Moment hierarchy for the spin-1/2 XY model on the square-kagome lattice with the diameters of its octagons, J = (1, 1, 1, 1)

Spins 1/2 with Pauli matrices X, Y, Z sit on the infinite square-kagome lattice with the diameters of its octagons. Its 2D cell has six sites (A1, A2, B1 to B4), and B3(0,1) is B3 shifted by (0,1) cells. Each cell's 16 bonds form four symmetry classes:
class 1, J₁ = 1: A1–B1, A1–B2, A1–B3(0,1), A1–B4(0,1), A2–B1, A2–B2(−1,0), A2–B3, A2–B4(−1,0) (making a connected net)
class 2, J₂ = 1: B1–B2, B1–B3, B2–B4, B3–B4 (making squares)
class 3, J₃ = 1: A1–A1(1,0), A2–A2(0,1) (diameters, making chains)
class 4, J₄ = 1: B1–B4(−1,1), B2–B3(1,1) (diameters, making dimers)
H = Σ J (XᵢXⱼ + YᵢYⱼ) counts each bond once. Bound the ground-state energy per site, e.

Bounds and proved ranges are rounded outwards (lower ends down, upper ends up). Gaps and percentages come from the printed numbers.

Let t₁, t₂, t₃, t₄ be the means of ⟨XX + YY⟩ over each class. Then e = (4/3)t₁ + (2/3)t₂ + (1/3)t₃ + (1/3)t₄. Averaged over spin rotations about z, a bond has ⟨XX⟩ = ⟨YY⟩ = t/2. Squares give a first bound. Products are symmetrized, so that anticommuting strings cancel, and a string outside H is bounded by ±1.
Call A1 site 0 and B1, B2, B3(0,1), B4(0,1), A1(1,0), A1(−1,0) sites 1 to 6, with T₁ = X₀X₁+X₀X₂+X₀X₃+X₀X₄+Y₀Y₁+Y₀Y₂+Y₀Y₃+Y₀Y₄ and T₂ = X₀X₅+X₀X₆+Y₀Y₅+Y₀Y₆. For V = 8.01 + 0.92 T₁ + T₂,
  0 ≤ V² = 64.1601 + 14.7384 T₁ + 16.02 T₂ + 0.8464 T₁² + 1.84 T₁T₂ + T₂².
On average T₁ = 4t₁, T₂ = 2t₃, T₁² ≤ 32 + 4t₂, T₁T₂ ≤ 16 and T₂² ≤ 12, so 58.9536 t₁ + 3.3856 t₂ + 32.04 t₃ ≥ −132.6849.
Call B1 site 0 and A1, A2, B2, B3, B4(−1,1) sites 1 to 5, with T₁ = X₀X₁+X₀X₂+Y₀Y₁+Y₀Y₂, T₂ = X₀X₃+X₀X₄+Y₀Y₃+Y₀Y₄ and T₃ = X₀X₅+Y₀Y₅. For V = 6.57 + 0.94 T₁ + 0.95 T₂ + T₃,
  0 ≤ V² = 43.1649 + 12.3516 T₁ + 12.483 T₂ + 13.14 T₃ + 0.8836 T₁² + 1.786 T₁T₂ + 1.88 T₁T₃ + 0.9025 T₂² + 1.9 T₂T₃ + T₃².
On average T₁ = 2t₁, T₂ = 2t₂, T₃ = t₄, T₁² ≤ 12, T₁T₂ ≤ 4 + 2t₁, T₁T₃ ≤ 4, T₂² ≤ 12, T₂T₃ ≤ 4 and T₃² ≤ 4, so 28.2752 t₁ + 24.966 t₂ + 13.14 t₄ ≥ −90.8621.
Multiplying by 0.0104 and 0.02529 and adding gives e ≥ −3.67783 + R, with the remainder R = 0.00514 t₁ + 0.00007 t₂ + 0.00012 t₃ + 0.00103 t₄ (rounded away from zero). Since t₁ ≥ −2, t₂ ≥ −2, t₃ ≥ −2 and t₄ ≥ −2, R ≥ −0.01272. So e ≥ −3.6906.

Any state bounds e from above. These repeat a unit along the given cell vectors, perhaps with commuting or disjoint gates on top, so that interval arithmetic can evaluate them on the infinite lattice.
optimized unit | repeated by | e ≤
24 unentangled spins | (2,0) (0,2) | −1.6333
24 spins with 64 commuting gates exp(−iθSᶻSᶻ), one a bond, in local axes | (2,0) (0,2) | −1.7576
one 12-site cluster | (1,1) (1,−1) | −1.7110
one 16-site and one 8-site cluster joined by six 4-site gates | (2,0) (0,2) | −1.7634

The matrix ⟨P†Q⟩ over any list of operators is positive semidefinite in every state. A ground state averaged over symmetries keeps its energy, so entries can be equated under translations and 8 point operations, and many vanish or coincide by spin symmetries and time reversal. Optimizing over the remaining entries, or moments, is a semidefinite program, whose dual certificate is verified in interval arithmetic. Lists are centred on A1 and B1, with 1 included, and reach is the sum of an operator's sites' distances from the centre, in bonds. For example, with A1, B1, A1(1,0), B2 as sites 0 to 3, the matrix's real part includes
P \ Q | X₀ | X₁ | X₂ | iZ₀Y₂ | iZ₀Y₃
X₀ | 1 | (1/2)t₁ | (1/2)t₃ | (1/2)t₃ | (1/2)t₁
X₁ | (1/2)t₁ | 1 | ⟨X₁X₂⟩ | 0 | 0
X₂ | (1/2)t₃ | ⟨X₁X₂⟩ | 1 | −⟨Z₀Z₂⟩ | 0
iZ₀Y₂ | (1/2)t₃ | 0 | −⟨Z₀Z₂⟩ | 1 | ⟨Y₂Y₃⟩
iZ₀Y₃ | (1/2)t₁ | 0 | 0 | ⟨Y₂Y₃⟩ | 1

rung | operators added (how many at each centre) | moments | e ≥ | relative gap to −1.7634 | uncertified t₁, t₂, t₃, t₄ | seconds
1 | X, Y, Z to reach 1 (21+18); H's own bond strings to reach 1 (12+10) | 26 | −2.5044 | 42% | −0.78, −0.78, −1.41, −1.41 | <0.1
2 | X, Y, Z to reach 3 (171+147); H's own bond strings to reach 5 (176+154) | 1089 | −2.2918 | 30% | −0.71, −0.58, −1.39, −1.49 | 0.9
3 | other Pauli strings on bonds to reach 2 (56+49) | 1360 | −2.0401 | 16% | −0.55, −0.63, −1.21, −1.46 | 1
4 | X, Y, Z to reach 5 (561+477); H's own bond strings to reach 6 (220+192); other Pauli strings on bonds to reach 4 (322+252) | 3606 | −2.0018 | 14% | −0.56, −0.60, −1.16, −1.41 | 14

Starting from rung 3's −2.0401, each group of operators is either dropped or extended by one shell, and the extensions' gains were used to choose rung 4:
operators | e ≥ if dropped | next reach (how many) | moments | e ≥ if extended
X, Y, Z | −2.1743 | 4 (333+282) | 1594 | −2.0180
H's own bond strings | −2.0903 | 6 (220+192) | 1677 | −2.0401
other Pauli strings on bonds | −2.2918 | 3 (210+175) | 2268 | −2.0199
Dropping other Pauli strings on bonds costs most, 0.2517 or 91% of that rung's gap. Of the extensions that were run, that of X, Y, Z gains most, 0.0221 or 8.0% of that rung's gap.

Rung 4 raises the −3.6906 worked out above to −2.0018, with a separate certificate that isn't printed. So −2.0018 ≤ e ≤ −1.7634, which is 0.1301 to 0.3685 below the unentangled state's −1.6333. Minimizing and maximizing a mean under rung 3 and e ≤ −1.7634 bounds it too.
symmetry-averaged mean | rung 4, uncertified | best trial state | proved range
t₁ | −0.557 | −0.437 | −0.959 to −0.066
t₂ | −0.600 | −0.631 | −1.355 to 0.296
t₃ | −1.165 | −1.040 | not run
t₄ | −1.410 | −1.240 | −1.849 to −0.258
XX on A1–B3 (2 steps) | 0.185 | not run | −0.306 to 0.510
XX on A1–A2 (2 steps) | 0.003 | not run | −0.307 to 0.324
XX on A1–A1(0,1) (3 steps) | −0.361 | not run | −0.891 to 0.847
XX on A1–B3(1,0) (3 steps) | −0.185 | not run | not run
XX on A1–B1(0,−1) (4 steps) | 0.171 | not run | not run

At other values of J₂, rung 3 and a state with commuting gates, its repeating unit and angles chosen afresh for each row, give these bounds, beside the rung's uncertified means:
J₂ | e ≥ | e ≤ | relative gap | t₁ | t₂ | t₃ | t₄ | XX on A1–B3
0.25 | −1.9459 | −1.7410 | 12% | −0.84 | 0.04 | −1.06 | −1.45 | 0.30
0.5 | −1.9469 | −1.7410 | 12% | −0.80 | −0.05 | −1.09 | −1.49 | 0.30
0.75 | −1.9685 | −1.7410 | 13% | −0.72 | −0.24 | −1.14 | −1.53 | 0.28
1.25 | −2.1740 | −1.8871 | 15% | −0.40 | −0.94 | −1.27 | −1.30 | 0.16
1.5 | −2.3456 | −2.0414 | 15% | −0.32 | −1.10 | −1.30 | −1.15 | 0.13
2 | −2.7383 | −2.3884 | 15% | −0.25 | −1.23 | −1.33 | −0.97 | 0.10